Certifying the spin gap of a C₁₂H₁₂ hydrocarbon with one square in the Pariser–Parr–Pople model

The molecule is C₁₂H₁₂, with the SMILES C=CC(=C)C(=C)C(=C)C1=CC=C1. Its 12 carbons, numbered in that order, have one π orbital each, and the 12 bonds are 1–2–3–4, 5–6, 7–8, 9–10–11–12, 3–5, 5–7, 7–9 and 9–12. The Hamiltonian is H = −Σ tᵢⱼhᵢⱼ + U Σ nᵢ↑nᵢ↓ + Σ Vᵢⱼ(nᵢ − 1)(nⱼ − 1), where hᵢⱼ = Σσ (c†ᵢσ cⱼσ + h.c.) hops along a bond. The hopping tᵢⱼ is 2.6 eV on 1–2, 3–4, 5–6 and 7–8, 2.2 eV on 2–3, 3–5, 5–7 and 7–9, and 2.4 eV on the other bonds, with U = 11.26 eV. The geometry is idealized as flat, with bonds of 1.4 Å, regular rings, radial bonds from the rings and 120° angles in the chains; 1–2–3–5, 2–3–5–7, 3–5–7–9 and 5–7–9–10 are trans. The last sum has each pair of atoms once. At r Å apart, Vᵢⱼ is Ohno's form U/√(1 + (Ur/14.4)²) rounded to 0.01 eV, which at the shortest distances gives 7.59 eV at 1.40 Å, 6.11 eV at 1.98 Å and 5.25 eV at 2.425 Å.

For 12 π electrons in this finite lattice model, E(S) is the lowest energy with total spin S. Which spin lies lowest, and by how much?

Bounds are rounded outwards (lower ones down, upper ones up). Gaps and ratios come from the rounded numbers.

The Hückel levels are ±5.460, ±4.670, ±3.372, ±2.117, ±1.405 and 0 (twice) eV, so 12 free electrons leave an open shell, with two in the two orbitals at 0 eV. Atoms 1, 3, 6, 7, 10 and 12 form one sublattice, against six in the other, so Ovchinnikov's rule suggests S = 0. The table has the first four of the seven possible spins.

S | multiplets | free electrons | E(S) ≤ (Lanczos vector)
0 | 226,512 | −34.05 | −24.740
1 | 382,239 | −34.05 | −24.426
2 | 196,625 | −31.24 | −22.125
3 | 44,044 | −27.00 | −19.021

The trial states suggest Δ = E(1) − E(0) ≈ 0.314 eV, but a positive lower bound on Δ needs a lower bound on E(1) above −24.740 eV. We minimize ⟨H⟩ over moments for which ⟨A†B⟩ is a positive semidefinite matrix, and verify the dual solution in interval arithmetic. The sector enters as ⟨A†Z⟩ = 0 for Z = Σnᵢ − 12 and the total Sᶻ − S and S⁺, which annihilate a multiplet's top state. Moments are averaged over particle–hole conjugation. Rung 0 draws A and B from 1, cᵢσ, nᵢ, nᵢ↑nᵢ↓, cᵢ↑cᵢ↓ and the spins Sᵢ, and each later rung adds a family, all together with adjoints, spin-rotated images and i ↔ j.

rung | added | moments | seconds | E(0) ≥ | E(1) ≥ | Δ ≥ | Δ ≤
0 | – | 312 and 552 | 0.6 | −34.046 | −34.046 | −9.306 | 9.620
1 | nᵢ↓cᵢ↑ on the 12 atoms | 408 and 750 | 0.9 | −28.897 | −28.537 | −3.797 | 4.471
2 | c†ᵢσ cⱼσ′ and cᵢσ cⱼσ′ on the 12 bonds | 870 and 1855 | 5.8 | −26.375 | −25.600 | −0.860 | 1.949
3 | Sᶻᵢcⱼ↑ + S⁻ᵢcⱼ↓ on the 12 bonds | 1210 and 2535 | 11 | −25.481 | −25.081 | −0.341 | 1.055
4 | nᵢcⱼ↑ on the 12 bonds | 1750 and 3629 | 28 | −25.254 | −24.859 | −0.119 | 0.828

No rung proves Δ > 0: the last leaves 0.433 eV between the bounds on E(1), which is 1.4 times the expected gap. The differences of each rung's two lower bounds, 0.360, 0.775, 0.400 and 0.395 eV from rung 1 on, are only estimates. At rung 2, a rotation-invariant mixture with only ⟨S²⟩ ≥ 2 has 870 moments and gives E(1) ≥ −26.282 eV, a loss of 0.682 eV. Keeping Sᶻ = 1 but dropping the condition on S⁺ gives −25.604 eV, a loss of 0.004 eV.

Some uncertified moments at rung 4, beside the trial states', are:

moment | S = 0, optimum | S = 0, trial | S = 1, optimum | S = 1, trial
⟨Sᶻ₁⟩ | 0.000 | 0.000 | 0.006 | −0.001
⟨Sᶻ₂⟩ | 0.000 | 0.000 | 0.001 | 0.0004
⟨Sᶻ₃⟩ | 0.000 | 0.000 | 0.002 | −0.002
⟨Sᶻ₄⟩ | 0.000 | 0.000 | 0.022 | 0.003
⟨Sᶻ₅⟩ | 0.000 | 0.000 | 0.008 | 0.009
⟨Sᶻ₆⟩ | 0.000 | 0.000 | 0.021 | −0.017
⟨Sᶻ₇⟩ | 0.000 | 0.000 | −0.028 | −0.045
⟨Sᶻ₈⟩ | 0.000 | 0.000 | 0.158 | 0.137
⟨h₁₂⟩ | 1.774 | 1.789 | 1.761 | 1.788
⟨h₂₃⟩ | 0.649 | 0.615 | 0.666 | 0.615
⟨h₃₄⟩ | 1.663 | 1.697 | 1.630 | 1.697
⟨h₃₅⟩ | 0.632 | 0.579 | 0.662 | 0.579
⟨h₅₆⟩ | 1.660 | 1.704 | 1.614 | 1.704
⟨h₅₇⟩ | 0.653 | 0.577 | 0.676 | 0.579
⟨h₇₈⟩ | 1.521 | 1.612 | 1.483 | 1.582
⟨h₇₉⟩ | 0.860 | 0.752 | 0.870 | 0.789
electrons per orbital at −2.117 | 1.925 | 1.915 | 1.916 | 1.917
electrons per orbital at −1.405 | 1.882 | 1.885 | 1.834 | 1.886
electrons per orbital at 0.000 | 1.000 | 1.000 | 1.000 | 1.000
electrons per orbital at 1.405 | 0.118 | 0.115 | 0.166 | 0.114